Exactly solvable pieces for the spin-1 Heisenberg model on a partly diamond-decorated maple-leaf lattice, J = (1, 1/2, −1, 1/2)

Spins 1 sit on the infinite maple-leaf lattice with each bond of one kind replaced by a bonded pair of sites, each joined to both its ends. Its 2D cell has twelve sites (A1 to A6, B1 to B6), and A5(1,1) is A5 shifted by (1,1) cells. Each cell's 27 bonds form four symmetry classes:
class 1, J₁ = 1: A1–A5(1,1), A1–A6(0,1), A2–A3, A2–A4, A3–A4, A5–A6(−1,0) (original bonds, making triangles)
class 2, J₂ = 1/2: A1–B2, A1–B3, A2–B1, A2–B6, A3–B2, A3–B3, A4–B4, A4–B5, A5–B4, A5–B5, A6–B1, A6–B6 (making squares)
class 3, J₃ = −1: B1–B6, B2–B3, B4–B5 (making dimers)
class 4, J₄ = 1/2: A1–A2, A1–A4(1,1), A2–A5(1,0), A3–A5, A3–A6(0,1), A4–A6 (original bonds, making hexagons)
H = Σ J Sᵢ·Sⱼ counts each bond once, with ħ = 1. Bound the ground-state energy per site, e.

Decimal bounds are rounded outwards (lower ones down, upper ones up). Gaps and percentages come from the printed numbers.

Let cₖ be the mean of ⟨S·S⟩ over class k. The classes have 1/2, 1, 1/4 and 1/2 bonds per site, so e = (1/2)c₁ + (1/2)c₂ − (1/4)c₃ + (1/4)c₄. An operator inequality on a small piece, averaged over its symmetry copies, constrains c₁, c₂, c₃ and c₄ in any state. Minimizing e under such constraints gives a lower bound. A piece's sites are numbered as listed, and a sum of spins shares its letter with its quantum number.

Single bonds allow −2 ≤ c₁, c₂, c₃, c₄ ≤ 1, so e ≥ −11/4, with the optimum c = (−2, −2, 1, −2).

Stars.
(a) On the four-arm star {A1, B2, B3, A6(0,1), A5(1,1)}, K = S₂+S₃+S₄+S₅ and T = S₁+K give S₁·K = (1/2)T(T+1) − (1/2)K(K+1) − 1, with minimum −5 at (K, T) = (4, 3) (next −4 at (3, 2), then −3 at (2, 1)). Its bonds 1–4, 1–5 (class 1) and 1–2, 1–3 (class 2) give 2c₁ + 2c₂ ≥ −5, which the last optimum's −8 violates.
(b) On the six-arm star {A1, A2, B2, B3, A6(0,1), A4(1,1), A5(1,1)}, K = S₂+…+S₇ and T = S₁+K give S₁·K = (1/2)T(T+1) − (1/2)K(K+1) − 1, with minimum −7 at (K, T) = (6, 5) (next −6 at (5, 4), then −5 at (4, 3)). Its bonds 1–5, 1–7 (class 1), 1–3, 1–4 (class 2) and 1–2, 1–6 (class 4) give 2c₁ + 2c₂ + 2c₄ ≥ −7, which the last optimum's −12 violates.
By c₃ ≤ 1, (a) and (b), e = (1/4)(−c₃) + (1/8)(2c₁ + 2c₂) + (1/8)(2c₁ + 2c₂ + 2c₄) ≥ −1/4 − 5/8 − 7/8 = −7/4, now at c = (−3/2, −1, 1, −1).

Simplices gain nothing, as c = (−1, −3/2, 1, −1) has the same energy and satisfies the earlier ones and both inequalities kept for these pieces: 3c₁ ≥ −3, from equal weights on the triangle {A1, A6(0,1), A5(1,1)}; and 2c₂ + c₃ ≥ −3, from equal weights on the triangle {A6, B1, B6}.

Complete multipartite pieces gain nothing, as c = (−1, −3/2, 1, −1) still satisfies all 5 inequalities kept for these pieces, which aren't listed here.

Pieces with weighted inner bonds.
(c) On the 5-site piece {A1, B2, B3, A6(0,1), A5(1,1)}, K = S₄+S₅, L = S₂+S₃+K and T = S₁+L give 2S₁·L + S₄·S₅ = T(T+1) − L(L+1) + (1/2)K(K+1) − 4, with minimum −9 at (K, L, T) = (1, 3, 2) and (2, 4, 3) (next −8 at (0, 2, 1)). Its bonds 1–4, 1–5, 4–5 (class 1) and 1–2, 1–3 (class 2), counted with their weights, give 5c₁ + 4c₂ ≥ −9, which the last optimum's −11 violates.
(d) On the 7-site piece {A1, A2, B2, B3, A4(1,1), A6(0,1), A5(1,1)}, K = S₆+S₇, L = S₂+S₃+S₄+S₅+K and T = S₁+L give 2S₁·L + S₆·S₇ = T(T+1) − L(L+1) + (1/2)K(K+1) − 4, with minimum −13 at (K, L, T) = (1, 5, 4) and (2, 6, 5) (next −12 at (0, 4, 3)). Its bonds 1–6, 1–7, 6–7 (class 1), 1–3, 1–4 (class 2) and 1–2, 1–5 (class 4), counted with their weights, give 5c₁ + 4c₂ + 4c₄ ≥ −13, which the last optimum's −15 violates.
The new optimum also rests on a piece of an earlier kind.
(e) The four-arm star {A1, A2, B2, B3, A4(1,1)} has the levels of (a). Its bonds 1–3, 1–4 (class 2) and 1–2, 1–5 (class 4) give 2c₂ + 2c₄ ≥ −5, which the last optimum's −5 just meets.
By c₃ ≤ 1, (e), (c) and (d), e = (1/4)(−c₃) + (1/20)(2c₂ + 2c₄) + (1/16)(5c₁ + 4c₂) + (3/80)(5c₁ + 4c₂ + 4c₄) ≥ −1/4 − 1/4 − 9/16 − 39/80 = −31/20, now at c = (−3/5, −3/2, 1, −1).

Trial states give upper bounds.
Point the spins in a plane, with A1 at 0°, A2 at 160°, A3 at 40°, A4 at 280°, A5 at 240°, A6 at 120°, B1 at 320°, B2 at 200°, B3 at 200°, B4 at 80°, B5 at 80°, B6 at 320°, and turn them by 120° and 120° per cell along the two axes. Then c₁ = cos 120°, c₂ = cos 160°, c₃ = cos 0° and c₄ = cos 160°, so e ≤ −1.2047.
Put A4, A5, B1, B2, B3 and B6 down and A1, A2, A3, A6, B4 and B5 up in every cell. Then 4 of 6, 12 of 12, 0 of 3 and 4 of 6 bonds are antiparallel, so c = (−1/3, −1, 1, −1/3) and e ≤ −1.
On each antiparallel bond, with i up and j down, now apply exp(−2iθ SˣᵢSʸⱼ), and write s = sin θ, u = cos θ. These gates commute, and a partner of spin S shortens a site's mean spin by u^(2S). Summing 2S over a site's partners gives m = 8 (A1, A2, A3, A6), 12 (A4, A5) and 4 (B1, B2, B3, B4, B5, B6). With g = uᵐ⁻¹, a gated bond's ⟨S·S⟩ is multiplied by gᵢgⱼ + s(gᵢ + gⱼ), and any other's by u^(2S) for each partner that its ends don't share:
  c₁ = (1/3)u¹² − (2/3)u¹⁸ − (2/3)su⁷ − (2/3)su¹¹
  c₂ = −(2/3)u¹⁰ − (1/3)u¹⁴ − su³ − (2/3)su⁷ − (1/3)su¹¹
  c₃ = 1
  c₄ = (1/3)u¹⁶ − (2/3)u¹⁸ − (2/3)su⁷ − (2/3)su¹¹
At s = 0.16, c ≈ (−0.4325, −1.1611, 1, −0.4469) and e ≤ −1.1585.
Or isolate the braced squares {B2, B3, A1, A3}, {B1, B6, A2, A6} and {B4, B5, A4, A5}, repeated in every cell. Rotation-averaged ground states make all other bonds vanish. On {B2, B3, A1, A3}, K = S₁+S₂, L = S₃+S₄ and T = K+L give (1/2)K·L − S₁·S₂ = (1/4)T(T+1) − (1/4)L(L+1) − (3/4)K(K+1) + 2, with minimum −4 at (K, L, T) = (2, 2, 0). So e ≤ (−3 × 4)/12 = −1.

Each row keeps the pieces above it, except in the last column. Gaps run from the exact fractions above to the −1.2047 of the coplanar state, relative to its magnitude.
pieces added | inequalities kept for these pieces (the strongest for each left side) | e ≥ | gap | e ≥ from these and single bonds
single bonds | 8 | −2.7500 | 128% | −2.7500
stars | 18 | −1.7500 | 45% | −1.7500
simplices | 2 | −1.7500 | 45% | −2.2500
complete multipartite pieces | 5 | −1.7500 | 45% | −2.0000
pieces with weighted inner bonds | 83 | −1.5500 | 29% | −1.5500
The last column also rests on:
  2c₁ + 4c₂ + 2c₄ ≥ −10, from equal weights on the complete bipartite graph of 2 + 4 sites {A1, A3, A2, B2, B3, A6(0,1)}
  4c₂ + c₃ + 4c₄ ≥ −9, from weights 2 (1–2, 1–3, 1–4, 1–5) and 1 (4–5) on the 5-site piece {A1, A2, A4(1,1), B2, B3}
  for simplices, e = (1/2)c₂ + (1/4)(−c₃) + (1/4)c₄ + (1/6)(3c₁) ≥ −1 − 1/4 − 1/2 − 1/2 = −9/4
  for complete multipartite pieces, e = (1/4)c₁ + (1/4)(−c₃) + (1/8)(2c₁ + 4c₂ + 2c₄) ≥ −1/2 − 1/4 − 5/4 = −2
  for pieces with weighted inner bonds, e = (11/40)(−c₃) + (1/40)(4c₂ + c₃ + 4c₄) + (1/16)(5c₁ + 4c₂) + (3/80)(5c₁ + 4c₂ + 4c₄) ≥ −11/40 − 9/40 − 9/16 − 39/80 = −31/20
Of the inequalities kept in all rows together, 99 aren't printed above, as no bound in the table needs them.

So −1.5500 ≤ e ≤ −1.2047. The coplanar state, with c ≈ (−0.5, −0.9397, 1, −0.9397), leaves slack 0 in c₃ ≤ 1, 1.2412 in (e), 2.7412 in (c) and 2.9824 in (d). Multiplied by 1/4, 1/20, 1/16 and 3/80, that is 0%, 18%, 50% and 32% of the gap of 0.3453. With e ≤ −1.2047, single bonds and the lettered inequalities force c₁ ≤ 0.341; c₂ ≤ 0.932; c₃ ≥ −0.382; c₄ ≤ 0.582.

Varying J₂ alone also uses:
  2c₂ ≥ −3, from equal weights on the two-arm star {A1, B2, B3}
  5c₁ + 2c₄ ≥ −7, from weights 2 (1–2, 1–3, 1–4) and 1 (3–4) on the tailed triangle {A1, A2, A6(0,1), A5(1,1)}
  3c₁ + 2c₄ ≥ −5, from weights 1 (1–2, 1–3, 1–4, 1–5, 4–5) on the 5-site piece {A1, A2, A4(1,1), A6(0,1), A5(1,1)}
The bound is then a broken line:
J₂ | optimal c | e ≥
0 to 2/5 | (−1, −1, 1, −1) | −1 − J₂
2/5 to 2 | (−3/5, −3/2, 1, −1) | −4/5 − (3/2)J₂